Anisotropic chiral Rabi model with a cross-Kerr term: lowest level of a sector

A doublet (σz = ±1, σ₊ = σ₋† = |↑⟩⟨↓|) couples to untruncated oscillators a and b. In units of a's quantum,
H = a†a + b†b + 1.5σz + 0.1a†a b†b + 0.4(aσ₊ + a†σ₋) + 1.5(b†σ₊ + bσ₋).
Enclose the lowest energy E among the states that H connects to |0,0,↓⟩ (no quanta in a, none in b).

Bounds, which may include a small safety margin, are rounded outwards (lower ones down, upper ones up). Gaps, misses and percentage errors come from the printed numbers.

aσ₊ annihilates |0,0,↓⟩, and b†σ₊ and a†σ₋ alternately generate |0,0,↓⟩, |0,1,↑⟩, |1,1,↓⟩, |1,2,↑⟩, |2,2,↓⟩, …. In this chain d(n) = ⟨n|H|n⟩ and β(n) = ⟨n−1|H|n⟩², counting sites from 0.
|j,j,↓⟩: d(2j) = j + j − 1.5 + 0.1j² = 0.1j² + 2j − 1.5, β(2j) = 0.16j.
|j,j+1,↑⟩: d(2j+1) = j + (j+1) + 1.5 + 0.1j(j+1) = 0.1j² + 2.1j + 2.5, β(2j+1) = 2.25(j+1).
Thus d = −1.5, 2.5, 0.6, 4.7, 2.9, 7.1, 5.4, 9.7, … and β = 0, 2.25, 0.16, 4.5, 0.32, 6.75, 0.48, 9, ….

For any weight q > 0, a link can lower the energy by at most qψ(n)² + (β/q)ψ(n−1)², by a completed square. So H ≥ diag R, with R(n) = d(n) − q(n) − β(n+1)/q(n+1) and q(0) = 0. The weights q(2j) = j and q(2j+1) = 2.5(j+1) give
R(2j) = 0.1j² + 2j − 1.5 − j − 0.9 = 0.1j² + j − 2.4,
R(2j+1) = 0.1j² + 2.1j + 2.5 − 2.5(j+1) − 0.16 = 0.1j² − 0.4j − 0.16.
So R = −2.4, −0.16, −1.3, −0.46, 0, … and E ≥ R(0) = −2.4.

Now keep sites 0 to 3 exact. For the tail, q(2j) = 1.6j and q(2j+1) = 2.5(j+1) give
R(2j) = 0.1j² + 2j − 1.5 − 1.6j − 0.9 = 0.1j² + 0.4j − 2.4,
R(2j+1) = 0.1j² + 2.1j + 2.5 − 2.5(j+1) − 0.1 = 0.1j² − 0.4j − 0.1.
Beyond site 3, R(n) ≥ R(4) = −1.2 ≥ x = −2.01, so there the pivots of H − x, eliminated inwards by p(n) = d(n) − x − β(n+1)/p(n+1), are at least q(n). From q(4) = 3.2, rounding down:
p(3): 6.71 − 0.32/3.2 → 6.61
p(2): 2.61 − 4.5/6.61 → 1.929
p(1): 4.51 − 0.16/1.929 → 4.427
p(0): 0.51 − 2.25/4.427 → 0.001
All are positive, so E ≥ −2.01. The state ψ = (50, −17, 3, −1) has Σψ² = 2799 and Σdψ² = −3750 + 722.5 + 5.4 + 4.7 = −3017.4, and the links subtract 2(850√2.25 + 51√0.16 + 3√4.5) ≥ 2603.5, so ⟨H⟩ ≤ (−3017.4 − 2603.5)/2799 ≤ −2.008.

The coupling lowers the level by S = d(0) − E ≈ 0.508. Each row is a separate certificate, whose pivots keep more digits than the worked ones.
last site kept | lower (pivots) | upper (chain cut there) | gap/S | time
1 | −2.011 | −1.999 | 0.024 | 3 ms
2 | −2.0096 | −2.0062 | 0.0067 | 3 ms
3 | −2.008427 | −2.008382 | 8.9e-5 | 3 ms
4 | −2.0084176 | −2.0084109 | 1.3e-5 | 3 ms
5 | −2.008416257 | −2.008416187 | 1.4e-7 | 3 ms

The bound −2.4 misses by 77% of S, of which 60% is ⟨R⟩ − R(0) and 40% the dropped squares. Uncertified, ⟨a†a⟩ ≈ 0.00487, ⟨b†b⟩ ≈ 0.108 and ⟨σz⟩ ≈ −0.794.

Second-order perturbation theory about site 0 gives −1.5 − 2.25/4 ≈ −2.0625, which is too low by 11% of S. Fourth order adds (2.25/4²)(2.25/4 − 0.16/2.1) ≈ 0.0684, and the sum, −1.9941, is too high by 2.8% of S.

With the couplings scaled by λ, new round weights, and the miss and S taken from each row's upper bound:
λ | bound from the least R | E | its miss/S
0.25 | −1.5563 | [−1.5349, −1.5348] | 62%
0.5 | −1.7250 | [−1.6367, −1.6366] | 65%
1.5 | −3.525 | [−2.547, −2.546] | 94%
2 | −4.50 | [−3.22, −3.21] | 75%
3 | −8.25 | [−5.00, −4.99] | 93%